Bounds on ground-state correlations in the t–J model on the sawtooth chain at n = 1/2

Spin-½ electrons move on an infinite one-dimensional lattice with sites A and B in each cell, and the operators c are projected so that no site is doubly occupied. Each cell's bonds, with the far end's cell offset in brackets, are of two types:
  α (base): A–A(1), with t = 1, J = 0.4
  β (teeth): A–B, B–A(1), with t = 1.5, J = 0.9
Coordination numbers are 4 for A, and 2 for B.

  H = Σ_bonds [−t T_ij + J(S_i·S_j − (1/4) n_i n_j)],

with T_ij = Σ_σ (c†_iσ c_jσ + h.c.), n_i = n_i↑ + n_i↓ and S_i the spin at i. There are n = 1/2 electrons per site, or 1 per cell, and e is the ground-state energy per site. What can be proved about ⟨n(A0) n(B0)⟩ and ⟨T(A0,B0)⟩ and about other local means, in any ground state averaged over the translations and point symmetries of H? Sites are named by position, so B1 is site B of cell 1.

Bounds and proved ranges are rounded outwards (lower ends down, upper ends up), and a tiny safety margin can shift even round values. Percentages and ratios come from the printed numbers.

Averaging also over spin rotations changes none of the means bounded here. The state's expectation values (moments) have the given density, and obey four more kinds of constraint. Minimizing and maximizing a mean over all symmetric moments that do so is a semidefinite program, whose dual certifies the range.

Positivity: ⟨O†O⟩ ≥ 0 for every O on one bond, and for all linear combinations of the following. Operators are taken from windows: those of radius 0 to 4, counted in bonds, around the site B0 hold 1, 3, 7, 11 and 15 sites. The largest supplies c_i. That of radius 2 supplies S_i; n_i; c†_i c_j; c_i c_j; ñ_i c_j; S_i c_j; S_i S_j; S_i c_l. Here a pair i, j is a bond; l is two bonds from i; ñ_i = n_i − 2/3. Adjoints and all spin components are included. Positivity is also imposed for all O on the sites A0 B0 A1 B1 A2. These involve 771 moments and give e ≥ −1.3093.

Energy: a ground state lies below every trial state. Uncorrelated sites, filled at random, have energy −0.06875. A Fermi sea with one fixed spin direction on each site (a net spin of 0.25 per site) gives e ≤ −1.0514. Matrix-product states of bond dimension 16, 40 and 100 give e ≤ −1.2739, −1.2769 and −1.2774. So the moments' energy is held below −1.2774.

Stationarity: ⟨[H, O]⟩ = 0 for every number-conserving O. A search among O of low degree gave 18 independent equations with no new moments, raising the bound to −1.3089. An example follows. We write S_ij = ½ c†_i σ c_j + h.c. (σ being the Pauli matrices).
O = Σ_σ c†_iσ c_jσ − h.c., with i = B1, j = A1, gives after merging equivalent terms
  −3⟨n(A1)⟩ + 3⟨n(B1)⟩ + ⟨T(A1,B1)⟩ − 1.5⟨T(A1,A2)⟩ + ⟨T(A0,B1)⟩ + 1.5⟨T(B0,B1)⟩ − 0.625⟨n(A1) T(B1,A2)⟩ + 0.75⟨n(B1) T(A1,A2)⟩ + 2.5⟨S(A1)·S(B1,A2)⟩ − 3⟨S(B1)·S(A1,A2)⟩ + 0.1⟨n(A0) T(A1,B1)⟩ − 0.5⟨n(A1) T(A0,B1)⟩ − 0.4⟨S(A0)·S(A1,B1)⟩ + 2⟨S(A1)·S(A0,B1)⟩ + 0.225⟨n(B0) T(A1,B1)⟩ − 0.75⟨n(A1) T(B0,B1)⟩ − 0.9⟨S(B0)·S(A1,B1)⟩ + 3⟨S(A1)·S(B0,B1)⟩ = 0.
Without stationarity, the moments found at the lowest and highest ⟨n(A0) n(B0)⟩ make it −0.06 and 0.002.

Stability: the state is a ground state of H − μN for some chemical potential μ, so ⟨O†[H − μN, O]⟩ ≥ 0. This is imposed for linear combinations of one-site operators from the window of radius 2. Since μ is unknown, they have to conserve N. For Hermitian O it is the sum rule ⟨[O, [H, O]]⟩ ≥ 0:
  O = n(A0) gives 3⟨T(A0,B0)⟩ + 2⟨T(A0,A1)⟩ ≥ 0;
  O = Sᶻ(A0) gives 0.75⟨T(A0,B0)⟩ − 1.2⟨S(A0)·S(B0)⟩ + 0.5⟨T(A0,A1)⟩ − (8/15)⟨S(A0)·S(A1)⟩ ≥ 0.

The table has the proved ranges as constraints are added, and then as some are weakened again.
constraints | ⟨n(A0) n(B0)⟩ | ⟨T(A0,B0)⟩ | seconds
single bonds and energy | 0.0000 to 0.3441 | 0.311 to 1.000 | <0.1
positivity and energy | 0.1341 to 0.2052 | 0.566 to 0.658 | 4
+ stationarity | 0.1582 to 0.1968 | 0.582 to 0.640 | 4
+ stability | 0.1582 to 0.1968 | 0.582 to 0.640 | 4
all four, with the mean-field ceiling −1.0514 | 0.1267 to 0.2857 | 0.388 to 0.644 | 4
no energy ceiling | 0.0531 to 0.5001 | −0.001 to 0.644 | 3
no energy ceiling and no stability | 0.0531 to 0.5001 | −0.643 to 0.644 | 4
For ⟨n(A0) n(B0)⟩, stationarity narrows the range by 46%. With no ceiling it is 12 times as wide. For ⟨T(A0,B0)⟩, stationarity narrows the range by 37%. With no ceiling it is 11 times as wide, and there stability cuts 50% of the range.

With all constraints, the proved ranges are these, beside uncertified values.
mean | bonds apart | proved range | best trial state | mean field
⟨n(A0)⟩ | 0 | 0.472 to 0.570 | 0.514 | 0.423
⟨n(B0)⟩ | 0 | 0.430 to 0.528 | 0.486 | 0.577
⟨T(A0,B0)⟩ | 1 | 0.582 to 0.640 | 0.607 | 0.601
⟨T(A0,A1)⟩ | 1 | 0.369 to 0.484 | 0.429 | 0.301
⟨T(A0,A2)⟩ | 2 | −0.136 to 0.176 | 0.047 | −0.085
⟨T(B0,B1)⟩ | 2 | 0.253 to 0.446 | 0.357 | −0.301
⟨T(A0,B1)⟩ | 2 | 0.085 to 0.266 | 0.184 | −0.163
⟨S(A0)·S(B0)⟩ | 1 | −0.113 to −0.064 | −0.096 | 0.038
⟨S(A0)·S(A1)⟩ | 1 | −0.131 to −0.038 | −0.074 | 0.039
⟨S(A0)·S(B1)⟩ | 2 | −0.075 to 0.024 | −0.011 | 0.059
⟨S(A0)·S(A2)⟩ | 2 | −0.089 to 0.078 | 0.007 | 0.044
⟨S(B0)·S(B1)⟩ | 2 | −0.121 to −0.015 | −0.062 | 0.078
⟨n(A0) n(B0)⟩ | 1 | 0.1582 to 0.1968 | 0.1781 | 0.1538
⟨n(A0) n(A1)⟩ | 1 | 0.185 to 0.297 | 0.236 | 0.156
⟨n(A0) n(B1)⟩ | 2 | 0.204 to 0.264 | 0.240 | 0.237
⟨n(B0) n(B1)⟩ | 2 | 0.146 to 0.257 | 0.215 | 0.311

The sign of the spin correlation is antiferromagnetic for ⟨S(A0)·S(B0)⟩, ⟨S(A0)·S(A1)⟩ and ⟨S(B0)·S(B1)⟩, and left open for ⟨S(A0)·S(B1)⟩ and ⟨S(A0)·S(A2)⟩. The ranges prove, for instance, ⟨T(A0,B0)⟩ > ⟨T(A0,A1)⟩. They exclude the mean-field value of 12 of these means. The energy itself is known to 2.6% of the 1.2087 gained over the uncorrelated sites: −1.3089 ≤ e ≤ −1.2774.